A parabolic quantum dot with Rashba coupling in a magnetic field

An electron in the continuum plane has H = ½π² + 2r² + 2(σ_xπ_y − σ_yπ_x) − 0.1σ_z, with π = p + 1.5(−y, x) for a field B = 3, Pauli matrices σ and ħ = m = e = 1. Enclose E, the second level with J = L_z + σ_z/2 = 3/2.

Bounds, including intermediate ones, are rounded outwards (lower ones down, upper ones up). Relative gaps and percentages come from the printed numbers.

The Fock–Darwin frequencies are Ω = √(4 + 2.25) = 2.5 and Ω ± B/2 = 4 and 1. With n₊ and n₋ circular quanta, L_z = n₊ − n₋ and the energy is 2.5 + 4n₊ + n₋ − 0.1σ_z. The coupling raises n₊ while turning ↑ to ↓, with the squared element (2·4)²(n₊ + 1)/2.5 = 25.6(n₊ + 1), and raises n₋ while turning ↓ to ↑, with 1.6(n₋ + 1). The sector is a chain with energies aᵢ and bonds bᵢ from i to i + 1:
i | n₊, n₋, spin | aᵢ | bᵢ²
0 | 1, 0, ↑ | 6.4 | 51.2
1 | 2, 0, ↓ | 10.6 | 1.6
2 | 2, 1, ↑ | 11.4 | 76.8
3 | 3, 1, ↓ | 15.6 | 3.2
4 | 3, 2, ↑ | 16.4 | 102.4
5 | 4, 2, ↓ | 20.6 | 4.8
6 | 4, 3, ↑ | 21.4 | 128
7 | 5, 3, ↓ | 25.6 | 6.4
8 | 5, 4, ↑ | 26.4 | 153.6
9 | 6, 4, ↓ | 30.6 | 8

Cutting the chain gives upper bounds. For lower bounds, Cauchy–Schwarz trades each bond b of the tail for shifts −w and −b²/w of its two sites. If the tail then stays above ε, there are at most as many levels below ε as negative pivots dᵢ = aᵢ − ε − bᵢ²/dᵢ₊₁.

Keep 4 sites, with w alternating between 0.6 and 6.6 from b₃ on. Site 4 becomes 16.4 − 6.6 − 3.2/0.6 ≥ 4.46, and site 5 becomes 20.6 − 0.6 − 102.4/6.6 ≥ 4.48. Every two sites these rise by 2.3 and 1.1. At ε = 4.30:
  d₃ = 11.3 − 0.6 ≈ 10.7
  d₂ = 7.1 − 76.8/10.7 ≈ −0.0776
  d₁ = 6.3 + 1.6/0.0776 ≈ 26.9
  d₀ = 2.1 − 51.2/26.9 ≈ 0.20
With one negative pivot, E ≥ 4.30. The plain cut at ε = 4.54 has
  d₃ = 11.06
  d₂ = 6.86 − 76.8/11.06 ≈ −0.0839
  d₁ = 6.06 + 1.6/0.0839 ≈ 25.1
  d₀ = 1.86 − 51.2/25.1 ≈ −0.18
With two negative pivots, E ≤ 4.54.

Keep 8 sites, with w alternating between 0.4 and 6 from b₇ on. Site 8 becomes 26.4 − 6 − 6.4/0.4 ≥ 4.400000, and site 9 becomes 30.6 − 0.4 − 153.6/6 ≥ 4.600000. Every two sites these rise by 1.0 and 0.73. At ε = 4.318100:
  d₇ = 21.2819 − 0.4 ≈ 20.8819
  d₆ = 17.0819 − 128/20.8819 ≈ 10.95219
  d₅ = 16.2819 − 4.8/10.95219 ≈ 15.843631
  d₄ = 12.0819 − 102.4/15.843631 ≈ 5.618735
  d₃ = 11.2819 − 3.2/5.618735 ≈ 10.7123768
  d₂ = 7.0819 − 76.8/10.7123768 ≈ −0.0873773
  d₁ = 6.2819 + 1.6/0.0873773 ≈ 24.59329
  d₀ = 2.0819 − 51.2/24.59329 ≈ 0.000031
With one negative pivot, E ≥ 4.318100. The plain cut at ε = 4.318171 has
  d₇ = 21.281829
  d₆ = 17.081829 − 128/21.281829 ≈ 11.06730835
  d₅ = 16.281829 − 4.8/11.06730835 ≈ 15.848119208
  d₄ = 12.081829 − 102.4/15.848119208 ≈ 5.620494462
  d₃ = 11.281829 − 3.2/5.620494462 ≈ 10.712484075
  d₂ = 7.081829 − 76.8/10.712484075 ≈ −0.08737652
  d₁ = 6.281829 + 1.6/0.08737652 ≈ 24.59338
  d₀ = 2.081829 − 51.2/24.59338 ≈ −0.000032
With two negative pivots, E ≤ 4.318171.

In exact arithmetic, with gaps relative to the oscillator energy 2.5:
sites | first w | lower | upper | relative gap | seconds
2 | 1.5 | 3 | 16 | 5.2 | 0.04
3 | 7.3 | 4.0 | 11.3 | 2.9 | 0.05
4 | 0.6 | 4.30 | 4.54 | 0.096 | 0.04
5 | 6.5 | 4.31 | 4.44 | 0.052 | 0.04
6 | 0.46 | 4.3177 | 4.3244 | 0.0027 | 0.05
8 | 0.4 | 4.318100 | 4.318171 | 2.8e-5 | 0.05
10 | 0.38 | 4.31810163 | 4.31810201 | 1.5e-7 | 0.05
12 | 0.37 | 4.3181016417 | 4.3181016430 | 5.2e-10 | 0.05

The eigenstate's weights on sites 0 to 7 are about 0.0309, 0.0026, 0.5472, 0.3662, 0.0371, 0.0152, 6.1e-4 and 1.8e-4 (uncertified). They give ⟨σ_z⟩ ≈ 0.232. Second-order perturbation theory from site 1 gives 10.6 + 51.2/4.2 − 1.6/0.8 ≈ 20.790, which is above the best upper bound by 659% of 2.5.

The lowest level at six values of J:
J | without the coupling | lower | upper
3/2 | 6.4 | 0.92905 | 0.92906
1/2 | 2.4 | −1.09434 | −1.09433
−1/2 | 2.6 | −0.53383 | −0.53382
−3/2 | 3.6 | 0.10898 | 0.10899
−5/2 | 4.6 | 0.79985 | 0.79986
−7/2 | 5.6 | 1.52327 | 1.52328
Of these, J = 1/2 is the lowest.